Local energies for the spin-1/2 XXZ model on a graph of six sites and ten bonds

The bonds ⟨ij⟩ are 1–2, 1–3, 1–4, 2–4, 2–5, 3–4, 3–5, 3–6, 4–6, 5–6. H = Σ J [Δ SᵢᶻSⱼᶻ − SᵢˣSⱼˣ − SᵢʸSⱼʸ], in the sector whose total Sᶻ is N below its maximum. Enclose the lowest eigenvalue E₀ for
  (a) N = 3; J = 4 on 1–2, 2–4, 3–5, 5–6 and 16 elsewhere; Δ = 4
  (b) N = 3; J = 4; Δ = −2

Bounds are rounded outwards (lower ones down, upper ones up). Percentages come from the rounded numbers as printed.

(a) No off-diagonal element is positive, so by Perron–Frobenius some ground state is nonnegative and has every symmetry. Up to the site permutation (1 6)(2 5)(3 4), and flipping all spins, the amplitudes (with their weights) are ψ₁ on ↓↓↓↑↑↑ (2), ψ₂ on ↓↓↑↓↑↑ (2), ψ₃ on ↓↓↑↑↓↑ (4), ψ₄ on ↓↓↑↑↑↓ (4), ψ₅ on ↓↑↓↑↓↑ (2), ψ₆ on ↓↑↓↑↑↓ (4), ψ₇ on ↓↑↑↓↓↑ (2). The weight w counts the configurations that share an amplitude. H is symmetric for the squared norm Σ wψ², and ⟨H⟩ = Σ wψ(Hψ)/Σ wψ². On the amplitudes, H acts as
  (Hψ)₁ = −32ψ₁ − 8ψ₂ − 4ψ₃ − 16ψ₄ − 8ψ₅
  (Hψ)₂ = −8ψ₁ − 16ψ₂ − 16ψ₄ − 8ψ₇
  (Hψ)₃ = −2ψ₁ + 24ψ₃ − 2ψ₄ − 16ψ₆ − 2ψ₇
  (Hψ)₄ = −8ψ₁ − 8ψ₂ − 2ψ₃ − 72ψ₄ − 8ψ₅ − 2ψ₆ − 8ψ₇
  (Hψ)₅ = −8ψ₁ − 16ψ₄ − 32ψ₅ − 4ψ₆ − 8ψ₇
  (Hψ)₆ = −16ψ₃ − 2ψ₄ − 2ψ₅ − 16ψ₆ − 2ψ₇
  (Hψ)₇ = −8ψ₂ − 4ψ₃ − 16ψ₄ − 8ψ₅ − 4ψ₆ − 48ψ₇
The row sums are −68, −48, 2, −108, −68, −38, −88, so E₀ ≥ −108 (Gershgorin).

For any positive ψ, the lowest level is a weighted average of the entry-by-entry ratios Hψ/ψ, as the overlap of ψ with that nonnegative ground state shows. So the least ratio is a lower bound (Barta), while ⟨H⟩ is an upper bound. ψ = (3, 3, 1, 6, 3, 1, 4) gives Hψ = (−244, −200, −18, −540, −252, −58, −344), with ratios of about −81.33, −66.67, −18, −90, −84, −58, −86. The least gives E₀ ≥ −90, and ⟨H⟩ = (−1464 − 1200 − 72 − 12960 − 1512 − 232 − 2752)/(18 + 18 + 4 + 144 + 18 + 4 + 32) ≤ −84.8403.

ψ = (9, 7, 2, 20, 9, 2, 12) gives Hψ = (−744, −600, −66, −1744, −784, −146, −1040), with ratios of about −82.67, −85.71, −33, −87.2, −87.11, −73, −86.67. The least gives E₀ ≥ −436/5 = −87.2, and ⟨H⟩ = (−13392 − 8400 − 528 − 139520 − 14112 − 1168 − 24960)/(162 + 98 + 16 + 1600 + 162 + 16 + 288) ≤ −86.2852.

ψ = (35, 29, 4, 85, 38, 6, 51) gives Hψ = (−3032, −2512, −342, −7364, −3288, −508, −4384), with ratios of about −86.63, −86.62, −85.5, −86.64, −86.53, −84.67, −85.96. The least gives E₀ ≥ −7364/85 ≥ −86.6353, and ⟨H⟩ = (−212240 − 145696 − 5472 − 2503760 − 249888 − 12192 − 447168)/(2450 + 1682 + 64 + 28900 + 2888 + 144 + 5202) ≤ −86.5331.

Hence −86.6353 ≤ E₀ ≤ −86.5331, a gap of 0.45% of the trial energy's depth below the best unsymmetrized configuration (at −64). Numerically (uncertified) E₀ ≈ −86.5346, so the lower bound has 99% of the slack.

(b) Now
  (Hψ)₁ = 4ψ₁ − 2ψ₂ − 4ψ₃ − 4ψ₄ − 2ψ₅
  (Hψ)₂ = −2ψ₁ − 4ψ₂ − 4ψ₄ − 2ψ₇
  (Hψ)₃ = −2ψ₁ − 2ψ₄ − 4ψ₆ − 2ψ₇
  (Hψ)₄ = −2ψ₁ − 2ψ₂ − 2ψ₃ + 6ψ₄ − 2ψ₅ − 2ψ₆ − 2ψ₇
  (Hψ)₅ = −2ψ₁ − 4ψ₄ + 4ψ₅ − 4ψ₆ − 2ψ₇
  (Hψ)₆ = −4ψ₃ − 2ψ₄ − 2ψ₅ + 2ψ₆ − 2ψ₇
  (Hψ)₇ = −2ψ₂ − 4ψ₃ − 4ψ₄ − 2ψ₅ − 4ψ₆ + 12ψ₇
The row sums are −8, −12, −10, −6, −8, −8, −4, so E₀ ≥ −12.

ψ = (4, 5, 4, 3, 3, 3, 3) gives Hψ = (−28, −46, −32, −26, −26, −28, −20), with ratios of about −7, −9.2, −8, −8.67, −8.67, −9.33, −6.67. The least gives E₀ ≥ −28/3 ≥ −9.3334, and ⟨H⟩ = (−224 − 460 − 512 − 312 − 156 − 336 − 120)/(32 + 50 + 64 + 36 + 18 + 36 + 18) = −1060/127 ≤ −8.3464.

ψ = (12, 18, 12, 10, 10, 10, 9) gives Hψ = (−96, −154, −102, −82, −82, −86, −76), with ratios of about −8, −8.56, −8.5, −8.2, −8.2, −8.6, −8.44. The least gives E₀ ≥ −43/5 = −8.6, and ⟨H⟩ = (−2304 − 5544 − 4896 − 3280 − 1640 − 3440 − 1368)/(288 + 648 + 576 + 400 + 200 + 400 + 162) ≤ −8.4038.

ψ = (43, 67, 44, 36, 36, 37, 33) gives Hψ = (−354, −564, −372, −304, −300, −312, −278), with ratios of about −8.23, −8.42, −8.45, −8.44, −8.33, −8.43, −8.42. The least gives E₀ ≥ −93/11 ≥ −8.4546, and ⟨H⟩ = (−30444 − 75576 − 65472 − 43776 − 21600 − 46176 − 18348)/(3698 + 8978 + 7744 + 5184 + 2592 + 5476 + 2178) ≤ −8.4070.

Hence −8.4546 ≤ E₀ ≤ −8.4070, a gap of 1.1% of the trial energy's depth below the best unsymmetrized configuration (at −4). Numerically E₀ ≈ −8.4074, so the lower bound has over 99% of the slack.